The three lowest S levels of four bosons on a centre of charge 18, by Lehmann's method

Four identical spinless bosons of unit mass and charge −1 move around a fixed charge Z = 18. In the continuum and in atomic units, H = Σᵢ(pᵢ²/2 − 18/rᵢ) + Σᵢ<ⱼ 1/rᵢⱼ. The sector S has L = 0 and even parity, with multiplets at E₁ ≤ E₂ ≤ …. Enclose E₁, E₂ and E₃.

Bounds and ranges are rounded outwards (lower ends down, upper ends up), with c and η rounded up. Gaps and the last table's ranges come from the printed numbers.

For a large nuclear charge Z, first-order perturbation theory gives:
order as Z → ∞ | configuration | energy | at Z = 18
1 | 1s⁴ | −(2)Z² + 3.7500Z | −580.50
2 | 1s³2s | −(13/8)Z² + 2.5705Z | −480.23
3 | 1s³3s | −(14/9)Z² + 2.1908Z | −464.57
4 | 1s³4s | −(49/32)Z² + 2.0549Z | −459.14

Lehmann's method needs a proved count of the S levels below some ρ. Bazley's inequality 1/r₁₂ ≥ P(P r₁₂ P)⁻¹P gives solvable Hamiltonians below H, where P projects on pairs from a set of hydrogenic and compact Slater-type orbitals. All omitted orbitals of each l are lowered to the first of them (marked ≥) and feel no repulsion, so the lowest state that uses one is infinitely degenerate, and caps every bound.
orbitals | states | cap (core + omitted orbitals) | E₁ ≥ | E₂ ≥ | E₃ ≥ | E₄ ≥
no repulsion | – | – | −648 | −526.5 | −504 | −496.125
1s–4s | 35 | S + ≥5s at −466.806 | −596.721 | −491.273 | −473.886 | −467.946
1s–4s + 2 compact | 86 | S + ≥5s at −461.777 | −587.316 | −485.544 | −468.716 | −462.893
1s–5s + 5 compact | 363 | S + ≥6s at −458.667 | −584.974 | −483.869 | −467.350 | −461.615
1s–5s + 14 compact | 3032 | S + ≥6s at −458.158 | −583.936 | −482.806 | −466.542 | −460.944
1s–7s + 25 compact | 22303 | S + ≥8s at −456.003 | −583.579 | −482.514 | −466.282 | −460.666

From above, 500 Gaussians exp(−Σ aᵢⱼ rᵢ·rⱼ), projected on S, give E₁ ≤ −582.775408, E₂ ≤ −482.01072 and E₃ ≤ −465.8073. E₁ and E₂ are at least 100 apart; E₂ and E₃ are at least 15 apart; E₃ and E₄ are at least 5.1 apart. So exactly three levels lie below ρ = −460.666.

If (H − x)(H − ρ)/(H + c) is negative on a j-dimensional trial space, with H + c > 0, at least j levels lie between x and ρ. For normalized Ritz vectors ψᵢ with values Uᵢ, the inverse is needed only on Rᵢ = (H − Uᵢ)ψᵢ, and only from above (Goerisch). Split H into kinetic and potential energy, T + V. In this sector H ≥ −583.579, so a dilation gives 0.69T + V ≥ −583.579/0.69. Hence H + c ≥ 0.31(T + 40) for c = 859 ≥ 0.31 × 40 + 583.579/0.69. Heat kernels then give a matrix η ≥ ⟨Rᵢ,(T + 40)⁻¹Rⱼ⟩. As (ρ + c)/0.31 ≤ 1290, level i loses about 1290ηᵢᵢ/(ρ − Uᵢ) while that is well below the spacings. Otherwise a higher vector's loss can drag down the levels beneath it. The proved bounds solve the whole 3×3 problem, in ball arithmetic.
25 Gaussians (5.0 s):
  U₁ = −582.536, ‖R₁‖² = 17900, η₁₁ = 0.227, proved E₁ ≥ −584.92
  U₂ = −481.758, ‖R₂‖² = 15300, η₂₂ = 0.235, proved E₂ ≥ −522.2
  U₃ = −465.555, ‖R₃‖² = 26400, η₃₃ = 0.251, proved E₃ ≥ −495.4
70 Gaussians (18 s):
  U₁ = −582.763, ‖R₁‖² = 5460, loss ≈ 1290 × 0.0119/122 = 0.13, proved E₁ ≥ −582.889
  U₂ = −481.992, ‖R₂‖² = 4890, loss ≈ 1290 × 0.0179/21.3 = 1.1, proved E₂ ≥ −483.08
  U₃ = −465.787, ‖R₃‖² = 8620, loss ≈ 1290 × 0.0174/5.12 = 4.4, proved E₃ ≥ −470.10
200 Gaussians (110 s):
  U₁ = −582.77499, ‖R₁‖² = 1760, loss ≈ 1290 × 4.75×10⁻⁴/122 = 0.0050, proved E₁ ≥ −582.77999
  U₂ = −482.0099, ‖R₂‖² = 1580, loss ≈ 1290 × 8.11×10⁻⁴/21.3 = 0.049, proved E₂ ≥ −482.0588
  U₃ = −465.806, ‖R₃‖² = 1560, loss ≈ 1290 × 8.15×10⁻⁴/5.14 = 0.20, proved E₃ ≥ −466.011
500 Gaussians (660 s):
  U₁ = −582.775408, ‖R₁‖² = 479, loss ≈ 1290 × 3.69×10⁻⁵/122 = 3.9×10⁻⁴, proved E₁ ≥ −582.775796
  U₂ = −482.01072, ‖R₂‖² = 438, loss ≈ 1290 × 4.94×10⁻⁵/21.3 = 0.0030, proved E₂ ≥ −482.01370
  U₃ = −465.8073, ‖R₃‖² = 415, loss ≈ 1290 × 6.42×10⁻⁵/5.14 = 0.016, proved E₃ ≥ −465.8235

Lower bounds with 500 Gaussians, and gaps relative to binding energies of about 130, 29.0 and 12.8:
method | E₁ | E₂ | E₃
comparison Hamiltonian | −583.579 (0.62%) | −482.514 (1.7%) | −466.282 (3.7%)
Lehmann without the weight 1/(H + c) | −586.75 (3.1%) | −546.7 (223%) | −502.4 (286%)
one vector, ρ = the next comparison level | −582.775854 (0.00034%) | −482.01470 (0.014%) | −465.8235 (0.13%)
one vector, ρ = the bound just proved for the level above | −582.775852 (0.00034%) | −482.01459 (0.013%) | −465.8235 (0.13%)
all three vectors together | −582.775796 (0.00030%) | −482.01370 (0.010%) | −465.8235 (0.13%)
For E₁, moving ρ from −482.514 to −460.666 by including the higher vectors narrows the gap by a factor of 1.1.

The S continuum starts at the lowest S level of three bosons, which a separate calculation puts in [−453.05447, −453.05442]. The best enclosures follow, with each binding energy also written as 112.5/ν². The last two columns are the trial states', and uncertified.
i | Eᵢ | Eᵢ − E₁ | binding | ν | ⟨Σrᵢ⟩ | repulsion
1 | [−582.775796, −582.775408] | 0 | [129.72093, 129.72138] | [0.9312589, 0.9312607] | 0.356 | 62.95
2 | [−482.01370, −482.01072] | [100.7617, 100.7651] | [28.9562, 28.9593] | [1.97098, 1.97109] | 0.650 | 42.71
3 | [−465.8235, −465.8073] | [116.951, 116.969] | [12.752, 12.770] | [2.9681, 2.9703] | 1.14 | 36.95